Rydberg blockade on a 30-site patch of the maple-leaf lattice, at detuning Δ = 4

30 atoms sit on a triangular grid of spacing 1 (dots are empty):
   .   1   2   .   3   .
 .   .   4   5   6   7   .
   8   9  10  11  12   .
13  14  15   .  16  17  18
   .  19  20  21  22  23
 .  24  25  26  27   .   .
   .  28   .  29  30   .
A radius of 1.9 blockades 108 pairs. No such pair may be doubly excited. In units of half the Rabi frequency, H = −Σ σˣᵢ − Δk on the allowed configurations, where k counts excited atoms and Δ = 4. Bound the lowest energy E₀.

Bounds, including those on Hψ/ψ, ⟨k⟩ and the cliques' levels, are rounded outwards (lower ones down, upper ones up). Widths come from the printed bounds.

Keeping the blockade only inside the cliques {1,2,5}, {3,6,7,12}, {4,10,11,15}, {8,9,13,14}, {16,20,21,27}, {17,18,22,23}, {19,24,25,28}, {26,29,30} enlarges the space, which can only lower the energy. Each clique is then a superatom whose drive grows as √size, with lowest level −(4 + √(16 + 4×4))/2 > −4.829 and −(4 + √(16 + 4×3))/2 > −4.646, so E₀ ≥ −6×4.829 − 2×4.646 = −38.266.

Off-diagonal elements are ≤ 0, so E₀ ≥ min Hψ/ψ for any ψ > 0 (Barta). The N(k) configurations with k excitations leave at most F(k) atoms free to be excited. Take ψ = 1.27ᵏ. Then Hψ/ψ (last column) is lowest for an excited set that leaves the most free:
k | N | such a set | its free atoms | F | −k/1.27 − 4k − 1.27F ≥
0 | 1 | {} | {1…30} | 30 | −38.1
1 | 30 | {1} | {3,6,7,8,10…30} | 25 | −36.54
2 | 327 | {1,3} | {8,10,11,13…30} | 21 | −36.25
3 | 1658 | {1,3,8} | {10,11,16…30} | 17 | −35.96
4 | 4212 | {1,3,8,10} | {17,18,19,21…30} | 13 | −35.66
5 | 5448 | {1,3,8,10,18} | {19,21,24…30} | 9 | −35.37
6 | 3492 | {1,3,13,18,28,30} | {10,11,15,16,20,21} | 6 | −36.35
7 | 990 | {1,3,8,10,18,21,30} | {19,24,28} | 3 | −37.33
8 | 75 | {1,3,8,10,18,19,21,30} | {} | 0 | −38.3
So this ψ gives E₀ ≥ −38.30. From above, ψ = 5.3ᵏ weights the rows by N×28.09ᵏ, mostly k = 6 (3.9%), k = 7 (30.7%) and k = 8 (65.3%). The unrounded weights give ⟨k⟩ ≥ 7.60964, so E₀ ≤ −(4 + 2/5.3)⟨k⟩ ≤ −33.31.

Now let ψ be any function of k. Barta gives E₀ ≥ −37.19 if every ratio r(k) = ψ(k+1)/ψ(k) has F(k)r(k) ≤ 37.19 − 4k − k/r(k−1). Rounding each down:
  r(0) = 37.19/30 → 1.239
  r(1) = (37.19 − 4 − 1/1.239)/25 → 1.295
  r(2) = (37.19 − 8 − 2/1.295)/21 → 1.316
  r(3) = (37.19 − 12 − 3/1.316)/17 → 1.347
  r(4) = (37.19 − 16 − 4/1.347)/13 → 1.401
  r(5) = (37.19 − 20 − 5/1.401)/9 → 1.513
  r(6) = (37.19 − 24 − 6/1.513)/6 → 1.537
  r(7) = (37.19 − 28 − 7/1.537)/3 → 1.545
and finally 37.19 − 32 − 8/1.545 ≈ 0.012 ≥ 0. This is a tridiagonal eigenproblem with squared off-diagonals (k+1)F(k) = 30, 50, 63, 68, 65, 54, 42, 24. Rayleigh's upper bound replaces F(k) by its mean (k+1)N(k+1)/N(k), giving 30, 2²×327/30 ≈ 43.6, 3²×1658/327 ≈ 45.6, 4²×4212/1658 ≈ 40.6, 5²×5448/4212 ≈ 32.3, 6²×3492/5448 ≈ 23.1, 7²×990/3492 ≈ 13.9, 8²×75/990 ≈ 4.85.

Or each excited atom brings its own factor:
atoms | neighbours | factor | true occupation ≈
1, 3, 13, 18, 28, 30 | 1: {2,4,5,9} | 1.45 | 0.53
2, 7, 8, 23, 24, 29 | 2: {1,4,5,6,10} | 1.45 | 0.34
4, 6, 14, 17, 25, 27 | 4: {1,2,5,8,9,10,11,15} | 0.44 | 0.0002
5, 9, 12, 19, 22, 26 | 5: {1,2,3,4,6,9,10,11,12} | 1.45 | 0.05
10, 11, 15, 16, 20, 21 | 10: {2,4,5,6,9,11,14,15,16,20} | 1.45 | 0.31
Of the 16,233 configurations, none is worse than the first of these three:
  {4,6,14,17,25,27} excited, none free: −24 − 6/0.44 ≥ −37.637
  {1,6,13,15,17,24,27} excited, none free: −28 − 4/1.45 − 3/0.44 ≥ −37.577
  {1,3,10,13,17,25,27} excited, none free: −28 − 4/1.45 − 3/0.44 ≥ −37.577
So E₀ ≥ −37.637, against −38.30 with one factor.

Barta's and Rayleigh's bounds, each optimized separately, with parameters counted after symmetry and widths relative to the 2.9499 that driving provably gains below −32:
  ψ(k), from the two tridiagonal eigenvalues (8 parameters): [−37.1848, −33.3873], 129%
  a factor per excited atom (5 parameters): [−37.5101, −34.5366], 101%
  × a function of k (12 parameters): [−37.0484, −34.5391], 85%
  × a factor per free atom (17 parameters, 0.3 s): [−35.3746, −34.8020], 19%
  × pair factors at distance 2 in the blockade graph (45 parameters, 2 s): [−35.1129, −34.8963], 7.3%
  eigenvector (all 16,233 configurations): [−34.9500, −34.9499]

Eigenvectors also give E₀ ≥ −33.1145 at Δ = 3.75 and −36.8012 at 4.25. By concavity in Δ, the ground state's ⟨k⟩ lies between 4(34.9499 − 33.1145) = 7.3416 and 4(36.8012 − 34.9499) = 7.4052. So a measurement finds one of the 75 maximum independent sets with probability ≥ ⟨k⟩ − 7 ≥ 0.3416 (numerically 0.52).